The equation of state of the ionic Hubbard model on a chain with triangles and five sites per cell

Spin-½ electrons move on an infinite one-dimensional lattice with sites A, B, C, D and E in each cell. Each cell's bonds, with the far end's cell offset in brackets, are of three types:
  α: A–B, B–C, B–E
  β: A–C, A–E, C–E
  γ: B–D, D–B(1)
Coordination numbers are 3 for A, C and E, 5 for B, and 2 for D.

  H = −Σ_bonds t T_ij + Σ_sites [U d_i + ε n_i],

with T_ij = Σ_σ (c†_iσ c_jσ + h.c.), n_i = n_i↑ + n_i↓ and d_i = n_i↑ n_i↓. Here t = 1 and U = 4; ε = 1 on A, C and E; ε = −1 on B and D. Let e(n) be the ground-state energy per site at n electrons per site. What do bounds on it prove about the chemical potential, the charge gap at n = 4/5 and phase separation?

Bounds are rounded outwards (lower ones down, upper ones up), and a tiny safety margin can shift even round values. Percentages come from the printed numbers.

Lower bounds come from Anderson's argument. In a symmetry-averaged state equivalent terms have equal means, so one cell of H − μ Σ n_i has the same mean as any cluster operator h with the same total coefficient for each type of term. That mean is at least the lowest level of h over all particle numbers. The equivalent sites are A ~ C ~ E. The coefficients are optimized on the sites A0 B0 C0 D0, and then on B0 D0 A1 B1 C1 D1 E1 B2, there with T_ij and S_i·S_j allowed on further pairs (S_i the spin at i), in 4 s a point. Sites are named by position, so B1 is site B of cell 1. Upper bounds are from matrix-product states of bond dimension up to 56. The gap between the two is given relative to the energy that the upper bound gains over uncorrelated sites, filled at random so as to minimize just the on-site terms.

At n = 4/5, with sites numbered from 1 as listed, the coefficients on four sites, at μ = 0.89, round to
  h = −3(T_12 + T_23)/2 − 3 T_13 − 2 T_24 + 12(d_1 + d_3)/2 + 4 d_2 + 4 d_4 + 0.33(n_1 + n_3)/2 − 1.89 n_2 − 1.89 n_4.
With 0, 1, 2, … electrons the lowest levels are about 0.00, −5.11, −9.25, −10.777, −10.779, −7.53, −2.99, 3.93, 13.10. The proved minimum gives e ≥ [−10.7795 + 0.89 × 4]/5 = −1.4439. A separate certificate, not shown, has less rounded coefficients, and its own minimum over all particle numbers gives −1.4437.

The table's other lower bounds, including all those on 8 sites, come from separate certificates that are not shown. Unless stated otherwise, what follows uses the better lower bound in each row. Each certificate holds at every density, as a line of slope μ below e(n).
n | lower bound, 4 sites | lower bound, 8 sites | upper bound | uncorrelated sites | gap | the better bound's line
1/5 | −0.7293 | −0.6845 | −0.6652 | −0.2000 | 4.1% | −0.1245 − 2.8n
2/5 | −1.2668 | −1.1257 | −1.1153 | −0.4000 | 1.5% | −0.7265 − 0.998n
4/5 | −1.4437 | −1.0522 | −1.0210 | 0 | 3.1% | −2.6594 + 2.009n
1 | −1.2064 | −0.5278 | −0.4888 | 0.2000 | 5.7% | −3.2688 + 2.741n
6/5 | −0.4123 | 0.1126 | 0.1309 | 0.8000 | 2.7% | −4.5434 + 3.88n
8/5 | 1.7353 | 1.9999 | 2.0001 | 2.4000 | 0.050% | −7.5809 + 5.988n
9/5 | 2.9999 | 3.1999 | 3.2001 | 3.4000 | 0.10% | −7.6001 + 6n
Exactly, e(0) = 0 and e(2) = 4.4.

Since e is convex, its slopes on either side of n lie between those of any chords to a lower and a higher density. The best chords give:
  n = 1/5: μ ≥ (−0.6845 − 0)/0.2 ≥ −3.43 and μ ≤ (−1.1153 + 0.6845)/0.2 ≤ −2.15
  n = 2/5: μ ≥ (−1.1257 + 0.6652)/0.2 ≥ −2.31 and μ ≤ (−1.0210 + 1.1257)/0.4 ≤ 0.27
  n = 4/5: μ ≥ (−1.0522 + 1.1153)/0.4 ≥ 0.15 and μ ≤ (−0.4888 + 1.0522)/0.2 ≤ 2.82
  n = 1: μ ≥ (−0.5278 + 1.0210)/0.2 ≥ 2.46 and μ ≤ (0.1309 + 0.5278)/0.2 ≤ 3.30
  n = 6/5: μ ≥ (0.1126 + 0.4888)/0.2 ≥ 3.00 and μ ≤ (2.0001 − 0.1126)/0.4 ≤ 4.72
  n = 8/5: μ ≥ (1.9999 − 0.1309)/0.4 ≥ 4.67 and μ ≤ (4.4 − 1.9999)/0.4 ≤ 6.01
  n = 9/5: μ ≥ (3.1999 − 2.0001)/0.2 ≥ 5.99 and μ ≤ (4.4 − 3.1999)/0.2 ≤ 6.01
The charge gap at n = 4/5, the jump of the slope, is at most 2.82 − 0.15 = 2.67. Chords cannot show that it is positive.

If two densities coexist, e is linear between them. That rules out these pairs, and any that enclose them:
  0 and 2/5: mixed with weights 1/2 and 1/2, they have energy at least −0.5629, but e(1/5) ≤ −0.6652;
  1/5 and 4/5: mixed with weights 2/3 and 1/3, they have energy at least −0.8071, but e(2/5) ≤ −1.1153;
  2/5 and 1: mixed with weights 1/3 and 2/3, they have energy at least −0.7271, but e(4/5) ≤ −1.0210;
  4/5 and 6/5: mixed with weights 1/2 and 1/2, they have energy at least −0.4698, but e(1) ≤ −0.4888;
  1 and 8/5: mixed with weights 2/3 and 1/3, they have energy at least 0.3147, but e(6/5) ≤ 0.1309;
  6/5 and 9/5: mixed with weights 1/3 and 2/3, they have energy at least 2.1708, but e(8/5) ≤ 2.0001.

At a given μ the density minimizes e − μn. A line a + sn and a trial value Φ of e − μn then require a + (s − μ)n ≤ Φ.
  At μ = −1 the state with n = 2/5 reaches −0.7153, so n ≥ (−0.7153 + 0.1245)/(−2.8 + 1) ≥ 0.32 and n ≤ (−0.7153 + 2.6594)/(2.009 + 1) ≤ 0.65.
  At μ = 0.5 the state with n = 4/5 reaches −1.4210, so n ≥ (−1.4210 + 0.7265)/(−0.998 − 0.5) ≥ 0.46 and n ≤ (−1.4210 + 2.6594)/(2.009 − 0.5) ≤ 0.83.
  At μ = 2.5 the state with n = 4/5 reaches −3.0210, so n ≥ (−3.0210 + 2.6594)/(2.009 − 2.5) ≥ 0.73 and n ≤ (−3.0210 + 3.2688)/(2.741 − 2.5) ≤ 1.03.
  At μ = 4 the state with n = 6/5 reaches −4.6691, so n ≥ (−4.6691 + 3.2688)/(2.741 − 4) ≥ 1.11 and n ≤ (−4.6691 + 7.5809)/(5.988 − 4) ≤ 1.47.